A sum of squares for two coupled anharmonic coordinates

(a) A particle in two dimensions has H = −∇² + V with V = 2x⁴ + 2x²y² + 4y⁴ + x²/4 (ħ²/2m = 1). E₀ is its lowest energy. Enclose E₀ between a sum of squares and a Gaussian.
(b) As in (a), with V = 2x⁴ + 2x²y² + 4y⁴ + 4x².
(c) As in (a), with V = 2x⁴ + 2x²y² + 4y⁴ + 9x².

Bounds are rounded outwards (lower ones down, upper ones up). Gaps and percentages come from the rounded numbers as printed.

(a) For any real vector field W, H = ΣAᵢ†Aᵢ + U with Aᵢ = ∂ᵢ + Wᵢ and U = V + div W − |W|². So E₀ ≥ min U.

W = (3x/2, 3y/2) has div W = 3 and |W|² = 9x²/4 + 9y²/4, so
  U = 2x⁴ + 2x²y² + 4y⁴ − 2x² − 9y²/4 + 3
    = 2(x² + y²/2 − 1/2)² + (7/2)(y² − 5/28)² + 535/224
and E₀ ≥ 535/224 > 2.38.

Upper bound. Let ψ² be Gaussian with variances (α, β) and mean 0, so that its kinetic energy is 1/(4α) + 1/(4β). Here ⟨V⟩ = 6α² + 2αβ + 12β² + α/4. With α = 3/10 and β = 1/5, E₀ ≤ (5/6 + 5/4) + (27/50 + 3/25 + 12/25 + 3/40) = 1979/600 < 3.30.

So 2.38 ≤ E₀ ≤ 3.30, a gap of 29% of the zero-point energy. Numerically (uncertified) E₀ ≈ 3.210. On the same scale the lower bound misses it by 26%, and the upper by 2.8%.

(b) W = (2x, 2y) has div W = 4 and |W|² = 4x² + 4y², so
  U = 2x⁴ + 2x²y² + 4y⁴ − 4y² + 4
    = 2x⁴ + 4(y² − 1/2)² + 2x²y² + 3
and E₀ ≥ 3.

W = (7x/3, 5y/3) has div W = 4 and |W|² = 49x²/9 + 25y²/9, so
  U = 2x⁴ + 2x²y² + 4y⁴ − 13x²/9 − 25y²/9 + 4
    = 2(x² + y²/2 − 13/36)² + (7/2)(y² − 37/126)² + 1949/567
and E₀ ≥ 1949/567 > 3.43.

Upper bound. Here ⟨V⟩ = 6α² + 2αβ + 12β² + 4α. With α = 1/5 and β = 1/5, E₀ ≤ (5/4 + 5/4) + (6/25 + 2/25 + 12/25 + 4/5) = 41/10 = 4.1.

So 3.43 ≤ E₀ ≤ 4.10, a gap of 17% of the zero-point energy. Numerically (uncertified) E₀ ≈ 4.054. On the same scale the lower bounds 3.00 and 3.43 miss it by 26% and 15%, and the upper by 1.1%.

(c) W = (2x, 2y) has div W = 4 and |W|² = 4x² + 4y², so
  U = 2x⁴ + 2x²y² + 4y⁴ + 5x² − 4y² + 4
    = 2(x² − y²/2 + 1/4)² + (7/2)(y² − 1/2)² + 4x²y² + 4x² + 3
and E₀ ≥ 3.

W = (13x/4, 7y/4) has div W = 5 and |W|² = 169x²/16 + 49y²/16, so
  U = 2x⁴ + 2x²y² + 4y⁴ − 25x²/16 − 49y²/16 + 5
    = 2(x² + y²/2 − 25/64)² + (7/2)(y² − 73/224)² + 7747/1792
and E₀ ≥ 7747/1792 > 4.323.

Upper bound. Here ⟨V⟩ = 6α² + 2αβ + 12β² + 9α. With α = 3/20 and β = 1/5, E₀ ≤ (5/3 + 5/4) + (27/200 + 3/50 + 12/25 + 27/20) = 593/120 < 4.942.

So 4.323 ≤ E₀ ≤ 4.942, a gap of 13% of the zero-point energy. Numerically (uncertified) E₀ ≈ 4.9003. On the same scale the lower bounds 3.000 and 4.323 miss it by 39% and 12%, and the upper by 0.85%.